16 strictly correlated electrons in a power-law cloud

In continuous three-dimensional space, 16 electrons have a density ρ ∝ (1 + r²/4)⁻⁴. Pairs at distance d repel with w = exp(−d/5)/d. V is the least mean repulsion of any plan, a joint distribution of the 16 positions with density ρ.

Bounds on V are rounded outwards (lower ones down, upper ones up), and percentages come from the printed numbers unless stated otherwise.

A first bound uses only ∫r²ρ = 16·4 = 64. As Σ_{i<j} d² = 16Σ|r_i|² − |Σr_i|², the mean d² of the 120 pairs is at most (2/15)·64 ≈ 8.53, and since w is falling and convex in d², V is at least 120 times w at that d²: V ≥ 22.9.

Upper bounds. The mean number N(r) within r is 1, 2, … at r = 0.561, 0.736, 0.874, 0.998, 1.12, 1.23, 1.35, 1.48, 1.61, 1.76, 1.93, 2.13, 2.38, 2.74, 3.39. Cut ρ into 1600 thin shells of equal weight, deal them into 100 equally likely configurations, optimize each one's angles and rotate it at random. Placing electrons at N(r) = t, 1 + t, 2 + t, … for 0 < t < 1 gives V ≤ 38.106, the zigzag t, 2 − t, 2 + t, 4 − t, 4 + t, … gives 38.034, and annealing the deal gives 38.018 (22 s).

Lower bounds. Suppose w ≥ g = u(r) + u(r′) + Σ_{l≤L} K_l(r, r′) P_l(cos θ) at all radii and mutual angles θ, where each kernel K_l is positive semidefinite. Summed over all pairs and self-pairs, its term is a sum of squared multipole moments, which average at least those of ρ (zero for l > 0). So V ≥ 15∫ρu + ½∬ρρK₀ − ½Σ∫ρK_l(r, r). A semidefinite program finds g in 20 radial splines, and interval arithmetic checks it everywhere, lowering it slightly where needed. Gaps to the best plan are relative to its repulsion:
L | unknowns | V ≥ | gap | time | g at r = r′ = 1.5
0 | 210 | 24.036 | 37% | 5 s | 0.183
1 | 420 | 34.931 | 8.1% | 9 s | 0.307 + 0.190 cos θ
2 | 630 | 37.094 | 2.4% | 13 s | 0.348 + 0.249 cos θ + 0.084 P₂
3 | 840 | 37.863 | 0.41% | 20 s | 0.376 + 0.304 cos θ + 0.145 P₂ + 0.051 P₃
4 | 1050 | 37.943 | 0.20% | 21 s | 0.386 + 0.323 cos θ + 0.173 P₂ + 0.070 P₃ + 0.017 P₄
6 | 1470 | 37.945 | 0.19% | 36 s | 0.386 + 0.324 cos θ + 0.173 P₂ + 0.070 P₃ + 0.017 P₄
Terms of g under 0.0005 in size are left out.

So 37.945 ≤ V ≤ 38.018. What follows is uncertified. In the best plan, multipole fluctuations account for 5% of the unrounded gap (l = 1), 4% (l = 2), 7% (l = 3) and 10% (l = 4). The rest is any other l, w − g on the plan's pairs, and discretization.

The bound's derivative approximates the Kantorovich potential v = δV/δρ; a trap −v would balance the repulsion. The last three columns are averages over the best plan, for an electron at r and for the count within r:
r | N(r) | ρ | v − v(5.1) | outward force | distance to nearest neighbour | count's variance
0.31 | 0.19 | 1.5 | 7.44 | 1.5 | 0.97 | 0.2
0.46 | 0.58 | 1.3 | 7.17 | 2.1 | 0.96 | 0.2
0.77 | 2.23 | 0.93 | 6.39 | 2.8 | 1.0 | 0.5
0.98 | 3.85 | 0.69 | 5.77 | 3.0 | 1.0 | 0.5
1.2 | 5.72 | 0.47 | 5.11 | 3.0 | 1.1 | 0.4
1.4 | 7.40 | 0.33 | 4.52 | 2.8 | 1.2 | 1.0
1.6 | 8.94 | 0.22 | 3.98 | 2.6 | 1.3 | 0.7
1.8 | 10.27 | 0.15 | 3.49 | 2.4 | 1.4 | 0.6
2.2 | 12.32 | 0.068 | 2.65 | 1.9 | 1.7 | 0.8
2.6 | 13.65 | 0.031 | 1.99 | 1.5 | 1.9 | 0.6
3.9 | 15.41 | 0.0030 | 0.639 | 0.71 | 3.1 | 0.2
5.1 | 15.80 | 0.00051 | 0 | 0.39 | 4.2 | 0.2

How closely the rounded series for g follow w at r = r′ = 1.5:
θ | w | L = 1 | L = 2 | L = 4 | L = 6
15° | 2.361 | 0.491 | 0.664 | 0.922 | 0.923
30° | 1.103 | 0.472 | 0.616 | 0.797 | 0.798
45° | 0.692 | 0.441 | 0.545 | 0.638 | 0.639
60° | 0.494 | 0.402 | 0.462 | 0.490 | 0.491
75° | 0.380 | 0.356 | 0.379 | 0.379 | 0.379
90° | 0.308 | 0.307 | 0.306 | 0.306 | 0.306
105° | 0.261 | 0.258 | 0.250 | 0.260 | 0.260
120° | 0.229 | 0.212 | 0.213 | 0.229 | 0.228
150° | 0.193 | 0.142 | 0.185 | 0.192 | 0.191
180° | 0.183 | 0.117 | 0.183 | 0.183 | 0.182

Each program's dual is a relaxed pair distribution. In any plan 16 + 2⟨Σ_{i<j} P_l(cos θ)⟩ is a mean square, but these distributions need to keep it nonnegative only for l ≤ L:
l | L = 1 | L = 2 | L = 4 | L = 6 | plan
1 | 0.1 | 0.2 | 0.4 | 0.4 | 0.4
2 | −98 | 1.3 | 0.5 | 0.5 | 0.5
3 | 36 | −90 | 3 | 4 | 6
4 | 96 | 100 | 7 | 6 | 4
5 | −9 | 2.5 | 14 | 14 | 11
6 | −41 | 70 | 51 | 55 | 39